An acceptor in a spherical valence band without spin–orbit coupling in an exchange field

The Luttinger parameters are γ₁ = 1 and γ₂ = γ₃ = 0.4. With spin-1 matrices J, in effective atomic units, H = 1.3p² − 1.2(p·J)² − 0.2J_z − 1/r. Enclose E, the lowest level with F_z = L_z + J_z = 2 and odd parity, in the 3D continuum.

Bounds are rounded outwards (lower ones down, upper ones up). Gaps and percentages come from the printed numbers.

The bands' inverse masses are 0.2 and 2.6. At p = 0 the states J_z = 1, 0, −1 have energies −0.2, 0 and 0.2, so the lowest edge is E₀ = −0.2. The kinetic energy is ½p·Gp for a 9×9 matrix G, whose symmetric choice has eigenvalues −1 (×3), 1.4 (×5) and 5. The momenta commute, so 1.2iε_abc J_c can be added to G_ab for free, which makes them 0.2 (×8) and 7.4.

The kinetic energy is at least 0.1p², and the sector's lowest Coulomb level has n = 2, so E ≥ −1/(2·0.2·2²) − 0.2 ≥ −0.8250. From above, the trial function r e^(−λr) with nℓ, m, spin = 2p, 1, 1 has ⟨H⟩ = 0.58λ² − 0.5λ − 0.2, and λ = 0.43 gives E ≤ −0.3077.

To prove E ≥ ε, show that H − ε has no negative eigenvalue. For a share t of the kinetic energy, write H − ε = [t(p² + λ²)/2 − 1/r] + W. The bracket is diagonal in the Sturmians, which are Coulomb functions with the common exponent λ and ⟨1/r⟩ = 1. Its entries are tλn − 1, with n = radial nodes + ℓ + 1, so only the first few are negative. W is a sum of squares ‖Xψ‖². Projecting each Xψ on a few Sturmians can only lower it, and leaves a finite matrix (Bazley–Fox).

Take t = 0.19, λ = 2.15 and ε = −0.6392, so that W = ½p·(G − 0.19)p + diag(0.0000625, 0.2000625, 0.4000625). Drop the last term, which is positive. Let c₁ to c₆ be ψ's coefficients on (nℓ, m, spin) = (2p, 1, 1), (3p, 1, 1), (4p, 1, 1), (4f, 3, −1), (4f, 2, 0), (4f, 1, 1). The bracket is nonnegative on all others, and on these it gives
  −0.183c₁² + 0.2255c₂² + 0.634c₃² + 0.634c₄² + 0.634c₅² + 0.634c₆².
Projected on n ≤ 3, the term in p·(G − t)p adds
  1.739(c₁ + 0.002060c₂ − 0.3149c₃ + (135/91)c₄ − (45√3/91)c₅ + (9√15/91)c₆)²
  + 0.01074(c₂ + (√10/5)c₃ − (48/97)c₄ + (16√3/97)c₅ − 0.1278c₆)²
  + 0.005375(c₃)²
  + 0.05602(c₄ − 0.4112c₅ + 0.1839c₆)²
  + 0.01995(c₅ − 0.08580c₆)²
  + 0.01674(c₆)².
The sum has the diagonal 1.56, 0.236, 0.816, 4.52, 1.94, 0.908. Eliminating c₆ down to c₁ gives the pivots 0.908, 1.57, 1.79, 0.663, 0.236, 0.015. With no negative pivots, E ≥ −0.6392.

Now every square is projected on n ≤ N + 1 and ℓ ≤ max ℓ + 1. The upper bound is Rayleigh–Ritz's on n ≤ N, with its own λ, and both are checked in interval arithmetic.
N | max ℓ | functions | λ | t | lower | upper | gap/binding | seconds, given λ
2 | 1 | 1 | 2.1 | 0.19 | −0.64 | −0.30 | 1.0 | 0.09
3 | 2 | 2 | 1.8 | 0.198 | −0.545 | −0.30 | 0.76 | 0.09
4 | 3 | 6 | 1.8 | 0.198 | −0.5294 | −0.513 | 0.051 | 0.1
6 | 5 | 17 | 1.8 | 0.198 | −0.52461 | −0.5223 | 0.0071 | 0.1
8 | 6 | 31 | 1.8 | 0.198 | −0.52407 | −0.52350 | 0.0018 | 0.1
11 | 7 | 64 | 1.8 | 0.198 | −0.523910 | −0.523784 | 3.9e-4 | 0.1
15 | 8 | 104 | 1.8 | 0.198 | −0.523866 | −0.5238440 | 6.8e-5 | 0.1
21 | 9 | 200 | 1.8 | 0.198 | −0.5238542 | −0.52385030 | 1.2e-5 | 0.3
29 | 11 | 358 | 1.8 | 0.198 | −0.52385161 | −0.52385077 | 2.6e-6 | 0.6
41 | 14 | 634 | 1.8 | 0.198 | −0.52385102 | −0.52385086 | 4.9e-7 | 2
The binding energy obeys 0.32385086 ≤ E₀ − E ≤ 0.32385102, and relative gaps use its lower end. The earlier lower bounds fall short of the best upper one by 93% (heaviest mass) and 36% (the worked projection).

Keeping only the lowest angular momenta, at N = 21 and the same λ, with t searched afresh:
max ℓ | its weight in ψ at N = 41 (uncertified) | lower | upper
1 | 0.7030 | −0.68 | −0.30
3 | 0.2965 | −0.52401 | −0.52351
5 | 4.5e-4 | −0.5238543 | −0.5238499
7 | 4.1e-7 | −0.5238542 | −0.52385030

The best Ritz function's moments (uncertified), with the first trial's in brackets, are ⟨1/r⟩ ≈ 0.794 (0.215), ⟨r⟩ ≈ 1.68 (5.81), ⟨p²⟩ ≈ 3.60 (0.185), ⟨J_z⟩ ≈ 0.634 (1.00) and ⟨J_z²⟩ ≈ 0.892 (1.00).

Varying the coefficient of −J_z:
coefficient of −J_z | E₀ | binding at least | at most
0 | 0 | 0.41344 | 0.41346
0.1 | −0.1 | 0.36419 | 0.36422
0.2 | −0.2 | 0.32385 | 0.32386
0.4 | −0.4 | 0.26299 | 0.26300
0.8 | −0.8 | 0.19421 | 0.19422

The sector's lowest level of H + gJ_z is concave in g, and its slope is the mean ⟨J_z⟩. So the chords between lower bounds at ±g and E ≤ −0.52385086 enclose that mean.
g | lower at g | lower at −g | mean ≥ | ≤
0.06 | −0.48711912 | −0.56310233 | 0.612 | 0.655
0.006 | −0.52005926 | −0.52766793 | 0.6319 | 0.6362
0.0006 | −0.52347070 | −0.52423161 | 0.63360 | 0.63459